Weighted Anderson clusters for a spin-(½, 3/2) Heisenberg strip with two sites, two triangles and one square per cell

Each cell n ∈ ℤ has spins aₙ and bₙ of lengths ½ and 3/2 (ħ = 1), and

H = Σₙ [aₙ·bₙ + aₙ·bₙ₊₁ + aₙ·aₙ₊₂ + bₙ·bₙ₊₂ + bₙ·aₙ₊₂].

Bound the ground-state energy per cell, e, by sharing each coupling among its copies in a finite cluster, equally and then optimally.

Gaps come from the printed, rounded bounds.

If the translates of K add up to H, then e is at least K's lowest level. All bounds are verified and rounded outwards. On the consecutive sites a₁, b₁, a₂, b₂, a₃, b₃ (written a₁…b₃), equal shares give

K = (1/3) (a₁·b₁ + a₂·b₂ + a₃·b₃) + (1/2) (a₁·b₂ + a₂·b₃) + a₁·a₃ + b₁·b₃ + b₁·a₃.

The lowest sectors of K begin at −5.150 for total spin 0 (8 multiplets), −5.688 for 1 (21), −4.919 for 2 (25) and −3.603 for 3 (20). So e ≥ −5.688.

The lowest multiplet has ⟨a₁·b₁⟩ = 0.30, ⟨a₂·b₂⟩ = −0.85 and ⟨a₃·b₃⟩ = 0.68; ⟨a₁·b₂⟩ = −1.15 and ⟨a₂·b₃⟩ = −0.92. To first order, moving part of a positive coupling to a copy with a higher mean raises the level, though the joint optimum need not follow this for every copy. Optimizing and rounding gives

K = a₃·b₃ + 0.75 a₁·b₂ + 0.25 a₂·b₃ + a₁·a₃ + b₁·b₃ + b₁·a₃.

The lowest sectors of K begin at −4.853 for total spin 0, −5.1771 for 1, −5.047 for 2 and −3.721 for 3. So e ≥ −5.178. This cluster's −5.138 in the table below uses the shares before rounding.

Matrix-product states of bond dimension χ give e ≤ −3.552 (χ = 2), −3.842 (χ = 4), −3.955 (χ = 8), −4.023 (χ = 16), −4.057 (χ = 32) and −4.072 (χ = 48). For 5 of the 8 clusters tried, picked by their results, the table has the lower bound with equal shares, that level's total spin, and the bound with optimized shares. A gap is the distance to −4.072 as a fraction of |e| ≈ 4.072.

cluster | spins | states | equal shares | total spin | gap | optimized | gap | time
a₁…b₃ | 6 | 512 | −5.688 | 1 | 40% | −5.138 | 26% | 0.07 s
b₁…b₄ | 7 | 2048 | −5.154 | ½ | 27% | −5.028 | 23% | 0.1 s
b₁…a₅ | 8 | 4096 | −5.333 | 0 | 31% | −4.992 | 23% | 0.2 s
a₁…a₅ | 9 | 8192 | −5.143 | ½ | 26% | −4.854 | 19% | 0.6 s
b₁…b₅ | 9 | 16384 | −4.754 | 3/2 | 17% | −4.439 | 9.0% | 2 s

So −4.439 ≤ e ≤ −4.072. The lower bound comes from the row b₁…b₅, by a separate certificate that is not printed. On b₁…b₄ optimizing gains 0.126. With the rest kept equal, reweighting aₙ·bₙ alone recovers 54% of the unrounded gain; aₙ·bₙ₊₁ alone, 15%; bₙ·bₙ₊₂ alone, 2%; bₙ·aₙ₊₂ alone, 34% (separate gains need not add up).

On b₁…b₅, the rounded shares below, listed from left to right, prove e ≥ −4.441. This cluster's −4.439 in the table above uses the shares before rounding. At the optimum, some state of the lowest level gives all copies of a term one mean. The means are uncertified.

term | copies' means at equal shares | new shares | common mean at the optimum | trial state
aₙ·bₙ | −0.70, 0.48, −0.35, 0.44 | 0.15, 0.44, 0.06, 0.35 | 0.024 | −0.054
aₙ·bₙ₊₁ | −0.84, −0.78, −1.11 | 0.63, 0.15, 0.22 | −0.929 | −0.961
aₙ·aₙ₊₂ | −0.34, −0.47 | 0.72, 0.28 | −0.426 | −0.294
bₙ·bₙ₊₂ | −2.81, −3.47, −2.81 | 0.49, 0.02, 0.49 | −2.768 | −2.611
bₙ·aₙ₊₂ | −0.77, 0.32, −0.69 | 0.32, 0.2, 0.48 | −0.340 | −0.153

With coupling J on bₙ·aₙ₊₂, the cluster a₁…b₃ has these rounded best shares. The upper bounds use χ ≤ 16.

J | equal-share bound | shares of aₙ·bₙ | aₙ·bₙ₊₁ | e ≥ | e ≤
0.25 | −5.305 | 0.54, 0.14, 0.32 | 0.5, 0.5 | −5.152 | −4.132
0.5 | −5.316 | 0.4, 0.1, 0.5 | 0.5, 0.5 | −5.073 | −4.048
1.5 | −6.246 | −0.1, −0.3, 1.4 | 0.5, 0.5 | −5.624 | −4.165
2 | −6.843 | −0.25, −0.5, 1.75 | 0.25, 0.75 | −6.159 | −4.579